Ising sawtooth chain, with J₁, J₂, J₃, J₄ and h

Each cell of an infinite sawtooth chain has spins a and b, each ±1. A prime marks a spin of the previous cell, and a double prime one of the cell before that. The energy is the sum over cells of w = J₁aa′ + J₂(ab + ab′) + J₃aa″ + J₄aa′b′ − h(a + b). Bound the least energy per cell, E₀, over all sequences, for (J₁, J₂, J₃, J₄, h) = (2, 2, 1, −2, 5), (8, −3, 3, −7, 5) and (1, 2, 1, 4, 5).

Write a cell (a, b) as U = ++, X = +−, Y = −+ or D = −−. A sequence is a walk v → v′ on 16 states, the last two cells, and w(x) is the cost of appending x. For any function u, u(v′) − u(v) telescopes, so E₀ ≥ min [w + u(v′) − u(v)] over all steps. Any cycle's mean cost is an upper bound, and the best u reaches the minimum mean cycle.

For (2, 2, 1, −2, 5), no step is cheaper than appending U to YD, so E₀ ≥ −2 − 1 − 2 − 10 = −15. Howard's policy iteration chooses one step p from each state, at first the cheapest. It keeps the best cycle, reroutes the states that miss it, and solves u(v) = w − (cycle mean) + u(v′) along p. The next round takes the steps of least w + u(v′). The table gives each round's p, after rerouting, and its u.

v | w(U) | w(X) | w(Y) | w(D) | p₁ | u₁ | p₂ | u₂
UU | −5 | 1 | −5 | 9 | U | 0 | Y | 0
UX | −5 | 1 | −5 | 9 | U | 0 | Y | 0
UY | −5 | 1 | −5 | 9 | U | −2 | Y | −1
UD | −13 | −7 | 3 | 17 | U | −10 | U | −8
XU | −5 | 1 | −5 | 9 | U | 0 | Y | 0
XX | −5 | 1 | −5 | 9 | U | 0 | Y | 0
XY | −5 | 1 | −5 | 9 | U | −2 | Y | −1
XD | −13 | −7 | 3 | 17 | U | −10 | U | −8
YU | −7 | −1 | −3 | 11 | U | −2 | U | −1
YX | −7 | −1 | −3 | 11 | U | −2 | U | −1
YY | −7 | −1 | −3 | 11 | U | −4 | U | −2
YD | −15 | −9 | 5 | 19 | U | −12 | U | −10
DU | −7 | −1 | −3 | 11 | U | −2 | U | −1
DX | −7 | −1 | −3 | 11 | U | −2 | U | −1
DY | −7 | −1 | −3 | 11 | U | −4 | U | −2
DD | −15 | −9 | 5 | 19 | U | −12 | U | −10

Gaps are relative to the full range of the energy per cell, from the minimum to the maximum mean cycle, 25.
Round 1: repeating (U) gives E₀ ≤ −5. A worst step, UU → UY, gives E₀ ≥ −5 − 2 = −7, a gap of 8.0%.
Round 2: repeating (YYUU) gives E₀ ≤ −6. Take u = u₂. Then no excess Δ = w + u(v′) − u(v) + 6 is negative:

v | u | Δ(U) | Δ(X) | Δ(Y) | Δ(D)
UU | 0 | 1 | 7 | 0 | 7
UX | 0 | 1 | 7 | 0 | 7
UY | −1 | 1 | 7 | 0 | 6
UD | −8 | 0 | 6 | 15 | 21
XU | 0 | 1 | 7 | 0 | 7
XX | 0 | 1 | 7 | 0 | 7
XY | −1 | 1 | 7 | 0 | 6
XD | −8 | 0 | 6 | 15 | 21
YU | −1 | 0 | 6 | 3 | 10
YX | −1 | 0 | 6 | 3 | 10
YY | −2 | 0 | 6 | 3 | 9
YD | −10 | 0 | 6 | 19 | 25
DU | −1 | 0 | 6 | 3 | 10
DX | −1 | 0 | 6 | 3 | 10
DY | −2 | 0 | 6 | 3 | 9
DD | −10 | 0 | 6 | 19 | 25

Δ vanishes along YY → YU → UU → UY → YY, which repeats (UUYY), so E₀ = −J₃ − h = −6. No other cycle ties. A cheapest fault, …(UUYY) UUUYY (UUYY)…, pays 1 on UU → UU. Now vary J₄ alone. As E₀ is concave, certificates at the crossings and limits (not shown) prove the whole table.

a ground state | E₀ | range
(U) | J₄ − 3 | J₄ ≤ −3
(UUYY) | −6 | −3 ≤ J₄ ≤ −1
(UUY) | (−19 − J₄)/3 | −1 ≤ J₄ ≤ 1/2
(UY) | −6 − J₄ | J₄ ≥ 1/2

For (8, −3, 3, −7, 5), no step is cheaper than appending U to YD, so E₀ ≥ −8 − 3 − 7 − 10 = −28.

v | w(U) | w(X) | w(Y) | w(D) | p₁ | u₁ | p₂ | u₂ | p₃ | u₃
UU | −12 | 4 | 2 | 6 | U | 0 | U | 0 | X | 50/3
UX | 8 | 24 | −18 | −14 | Y | −14 | D | −18 | D | 0
UY | −14 | 2 | 4 | 8 | U | −8 | U | −8 | U | 28/3
UD | −22 | −6 | 12 | 16 | U | −16 | U | −16 | U | 4/3
XU | −12 | 4 | 2 | 6 | U | 0 | U | 0 | X | 50/3
XX | 8 | 24 | −18 | −14 | Y | −14 | D | −18 | D | 0
XY | −14 | 2 | 4 | 8 | U | −8 | U | −8 | U | 28/3
XD | −22 | −6 | 12 | 16 | U | −16 | U | −16 | U | 4/3
YU | −18 | −2 | 8 | 12 | U | −6 | U | −6 | X | 32/3
YX | 2 | 18 | −12 | −8 | Y | −8 | D | −12 | D | 6
YY | −20 | −4 | 10 | 14 | U | −14 | U | −14 | U | 10/3
YD | −28 | −12 | 18 | 22 | U | −22 | U | −22 | U | −14/3
DU | −18 | −2 | 8 | 12 | U | −6 | U | −6 | X | 32/3
DX | 2 | 18 | −12 | −8 | Y | −8 | D | −12 | D | 6
DY | −20 | −4 | 10 | 14 | U | −14 | U | −14 | U | 10/3
DD | −28 | −12 | 18 | 22 | U | −22 | U | −22 | U | −14/3

Gaps are relative to the full range, 110/3.
Round 1: repeating (U) gives E₀ ≤ −12. A worst step, UX → XD, gives E₀ ≥ −14 − 16 + 14 = −16, a gap of 11%.
Round 2: repeating (U) gives E₀ ≤ −12. A worst step, UU → UX, gives E₀ ≥ 4 − 18 = −14, a gap of 5.5%.
Round 3: repeating (DUX) gives E₀ ≤ −38/3. Take u = u₃. Then no excess Δ = w + u(v′) − u(v) + 38/3 is negative:

v | u | Δ(U) | Δ(X) | Δ(Y) | Δ(D)
UU | 50/3 | 2/3 | 0 | 22/3 | 10/3
UX | 0 | 112/3 | 110/3 | 4 | 0
UY | 28/3 | 0 | 34/3 | 32/3 | 20/3
UD | 4/3 | 0 | 34/3 | 80/3 | 68/3
XU | 50/3 | 2/3 | 0 | 22/3 | 10/3
XX | 0 | 112/3 | 110/3 | 4 | 0
XY | 28/3 | 0 | 34/3 | 32/3 | 20/3
XD | 4/3 | 0 | 34/3 | 80/3 | 68/3
YU | 32/3 | 2/3 | 0 | 58/3 | 46/3
YX | 6 | 76/3 | 74/3 | 4 | 0
YY | 10/3 | 0 | 34/3 | 68/3 | 56/3
YD | −14/3 | 0 | 34/3 | 116/3 | 104/3
DU | 32/3 | 2/3 | 0 | 58/3 | 46/3
DX | 6 | 76/3 | 74/3 | 4 | 0
DY | 10/3 | 0 | 34/3 | 68/3 | 56/3
DD | −14/3 | 0 | 34/3 | 116/3 | 104/3

Δ vanishes along XD → DU → UX → XD, which repeats (UXD), so E₀ = (2J₂ + 3J₄ − J₁ − J₃)/3 = −38/3. No other cycle ties. A cheapest fault, …(UXD) UUXD (UXD)…, pays 2/3 on DU → UU. Now vary J₂ alone.

a ground state | E₀ | range
(U) | 2J₂ − 6 | J₂ ≤ −7/2
(UXD) | (2J₂ − 32)/3 | −7/2 ≤ J₂ ≤ 1
(UXYD) | −10 | 1 ≤ J₂ ≤ 4
(XYD) | (−22 − 2J₂)/3 | 4 ≤ J₂ ≤ 17/2
(Y) | 4 − 2J₂ | J₂ ≥ 17/2

For (1, 2, 1, 4, 5), no step is cheaper than appending U to YX, so E₀ ≥ 1 − 1 − 4 − 10 = −14.

v | w(U) | w(X) | w(Y) | w(D) | p₁ | u₁ | p₂ | u₂ | p₃ | u₃
UU | 0 | 6 | −10 | 4 | Y | −1 | Y | −2/3 | Y | −2/3
UX | −12 | −6 | 2 | 16 | U | −4 | U | −10/3 | U | −10/3
UY | −10 | −4 | 0 | 14 | U | 0 | X | 0 | X | 0
UD | −6 | 0 | −4 | 10 | U | 4 | X | 4 | Y | 10/3
XU | 0 | 6 | −10 | 4 | Y | −1 | Y | −2/3 | Y | −2/3
XX | −12 | −6 | 2 | 16 | U | −4 | U | −10/3 | U | −10/3
XY | −10 | −4 | 0 | 14 | U | 0 | X | 0 | X | 0
XD | −6 | 0 | −4 | 10 | U | 4 | X | 4 | Y | 10/3
YU | −2 | 4 | −8 | 6 | Y | 1 | Y | 4/3 | Y | 4/3
YX | −14 | −8 | 4 | 18 | U | −6 | U | −16/3 | U | −16/3
YY | −12 | −6 | 2 | 16 | U | −2 | X | −2 | X | −2
YD | −8 | −2 | −2 | 12 | U | 2 | X | 2 | X | 2
DU | −2 | 4 | −8 | 6 | Y | 1 | Y | 4/3 | Y | 4/3
DX | −14 | −8 | 4 | 18 | U | −6 | U | −16/3 | U | −16/3
DY | −12 | −6 | 2 | 16 | U | −2 | X | −2 | X | −2
DD | −8 | −2 | −2 | 12 | U | 2 | X | 2 | X | 2

Gaps are relative to the full range, 64/3.
Round 1: repeating (UY) gives E₀ ≤ −9. A worst step, UY → YX, gives E₀ ≥ −4 − 6 = −10, a gap of 4.7%.
Round 2: repeating (XUY) gives E₀ ≤ −28/3. A worst step, UD → DY, gives E₀ ≥ −4 − 2 − 4 = −10, a gap of 3.1%.
Round 3: repeating (XUY) gives E₀ ≤ −28/3. Take u = u₃. Then no excess Δ = w + u(v′) − u(v) + 28/3 is negative:

v | u | Δ(U) | Δ(X) | Δ(Y) | Δ(D)
UU | −2/3 | 28/3 | 38/3 | 0 | 52/3
UX | −10/3 | 0 | 10/3 | 44/3 | 32
UY | 0 | 2/3 | 0 | 22/3 | 76/3
UD | 10/3 | 4/3 | 2/3 | 0 | 18
XU | −2/3 | 28/3 | 38/3 | 0 | 52/3
XX | −10/3 | 0 | 10/3 | 44/3 | 32
XY | 0 | 2/3 | 0 | 22/3 | 76/3
XD | 10/3 | 4/3 | 2/3 | 0 | 18
YU | 4/3 | 16/3 | 26/3 | 0 | 52/3
YX | −16/3 | 0 | 10/3 | 56/3 | 36
YY | −2 | 2/3 | 0 | 34/3 | 88/3
YD | 2 | 2/3 | 0 | 10/3 | 64/3
DU | 4/3 | 16/3 | 26/3 | 0 | 52/3
DX | −16/3 | 0 | 10/3 | 56/3 | 36
DY | −2 | 2/3 | 0 | 34/3 | 88/3
DD | 2 | 2/3 | 0 | 10/3 | 64/3

Δ vanishes along YX → XU → UY → YX, which repeats (UYX), so E₀ = (−J₁ − 2J₂ − J₃ − 3J₄ − 2h)/3 = −28/3. No other cycle ties. A cheapest fault, …(UYX) UYUYX (UYX)…, pays 2/3 on UY → YU. Now vary J₂ alone.

a ground state | E₀ | range
(U) | 2J₂ − 4 | J₂ ≤ −7/2
(UUY) | (2J₂ − 26)/3 | −7/2 ≤ J₂ ≤ −1/2
(UY) | −9 | −1/2 ≤ J₂ ≤ 3/2
(UYX) | (−24 − 2J₂)/3 | 3/2 ≤ J₂ ≤ 9/2
(X) | −2 − 2J₂ | J₂ ≥ 9/2